Moment bounds for a triangle of two-orbital ions with seven electrons

The cluster has six orbitals and seven electrons, with model parameters in eV:
- ions A, B and C: orbitals a and b at ε = 0, with b raised by 0.5; U = 2, J = 0.3
Each atom has Σ εᵢnᵢ + U Σ nᵢ↑nᵢ↓, plus Kanamori's (U − 5J/2)nᵢnⱼ − 2J Sᵢ·Sⱼ + J(c†ᵢ↑c†ᵢ↓cⱼ↓cⱼ↑ + h.c.) for each pair of its orbitals. The hopping −t Σσ (c†ᵢσ cⱼσ + h.c.) has t = 0.4 for A(a)–B(a), B(a)–C(a) and A(a)–C(a); t = 0.1 for A(b)–B(b), B(b)–C(b) and A(b)–C(b).

E(S) is this finite model's lowest energy with total spin S, measured from 8.2 eV, the rounded minimum without hopping. Do high-degree operators on single atoms or bilinears between atoms give the better lower bound?

Bounds are rounded outwards (lower ones down, upper ones up, after a tiny safety margin that can shift even round values). Gaps and percentages come from the printed numbers.

Writing n(s) for n electrons with spin s, the interacting atoms have these lowest energies at and near their fillings:
- A, B and C: 1(1/2) at 0; 2(0) at 1.917; 2(1) at 1.6; 3(1/2) at 5; 4(0) at 10

Without hopping, a lowest state has 2(1) on A, 2(1) on B and 3(1/2) on C, at 1.6 + 1.6 + 5. With it, numerical eigenvectors give E(1/2) ≤ −0.6175, E(3/2) ≤ −0.7355 and E(5/2) ≤ −0.7999. For certified lower bounds we minimize ⟨H⟩ over symmetric moments that make ⟨X†Y⟩ positive semidefinite for X and Y in one list for the whole cluster, in a state annihilated by Σnᵢ − 7, by the total Sᶻ − S and S⁺, and by operators that lead to an impossible sector. The list always has 1, c, c† and the bilinears within each atom.

One route adds the bilinears between atoms, which gives the D, Q and G conditions. The other makes each interacting atom's density matrix positive, and adds the spin-½ parts of its cubic operators c†cc and quintic ones c†c†ccc, with adjoints, in which just one orbital, a hopping one, appears an odd number of times. For example, with A's orbitals numbered in order, the commutator of c₁↑ with that atom's energy is 2n₁↓c₁↑ + 1.1n₂↑c₁↑ + 1.4n₂↓c₁↑ − 0.3S⁻₂c₁↓ + 0.3c†₁↓c₂↓c₂↑. Spin dressing adds Sᶻc↑ + S⁻c↓, with an ion's spin and another atom's hopping electron.

constraints | moments for each S | seconds | E(1/2) ≥ | E(3/2) ≥ | E(5/2) ≥ | gap/|E(3/2)|
atomic density matrices | 51, 51, 51 | 0.2 | −1.101 | −1.101 | −0.8001 | 50%
those + cubic | 107, 107, 107 | 0.6 | −0.913 | −0.878 | −0.8001 | 19%
those + cubic + quintic | 227, 227, 227 | 0.9 | −0.893 | −0.861 | −0.8001 | 17%
DQG | 108, 108, 108 | 0.4 | −0.835 | −0.7676 | −0.8001 | 4.4%
DQG + atomic density matrices | 113, 113, 113 | 0.8 | −0.771 | −0.7498 | −0.8001 | 1.9%
both routes | 273, 273, 273 | 1.9 | −0.761 | −0.7444 | −0.8001 | 1.2%
both + spin dressing | 343, 343, 343 | 3.6 | −0.719 | −0.7419 | −0.8001 | 0.87%

For the quartet, which hopping takes down to −0.736 eV, the atomic route leaves 3.9 times the gap that DQG does. The trial states put the quartet 64.4 meV above the sextet, and the table proves at least 58 meV. These are some uncertified optimal moments for S = 3/2, each rounded on its own, where a hop is Σσ (c†c + h.c.).

mean of | first row | with cubic | DQG | last row | trial state, symmetrized
electrons in A(a) | 1.333 | 1.306 | 1.314 | 1.331 | 1.333
electrons in A(b) | 1.000 | 1.028 | 1.019 | 1.002 | 1.000
spin squared on A | 1.583 | 1.548 | 1.514 | 1.513 | 1.517
hop A(a)–B(a) | 0.667 | 0.694 | 0.598 | 0.633 | 0.632
hop A(b)–B(b) | 1.000 | 0.419 | 0.231 | 0.227 | 0.197
spin product of A and B | −0.167 | −0.149 | −0.132 | −0.131 | −0.134

Scaling every hopping changes the comparison as follows, leaving out S = 5/2 (within 1 meV throughout).

S | factor | E(S) ≤ | with cubic | gap | DQG | gap
1/2 | 0.25 | −0.1184 | −0.2057 | 74% | −0.295 | 149%
1/2 | 0.5 | −0.2661 | −0.424 | 59% | −0.455 | 71%
1/2 | 2 | −1.4410 | −2.021 | 40% | −1.709 | 19%
1/2 | 4 | −3.9117 | −4.575 | 17% | −4.090 | 4.6%
3/2 | 0.25 | −0.1622 | −0.2040 | 26% | −0.268 | 65%
3/2 | 0.5 | −0.3425 | −0.4173 | 22% | −0.4041 | 18%
3/2 | 2 | −1.5968 | −1.862 | 17% | −1.6171 | 1.3%
3/2 | 4 | −3.9098 | −4.248 | 8.7% | −3.9356 | 0.66%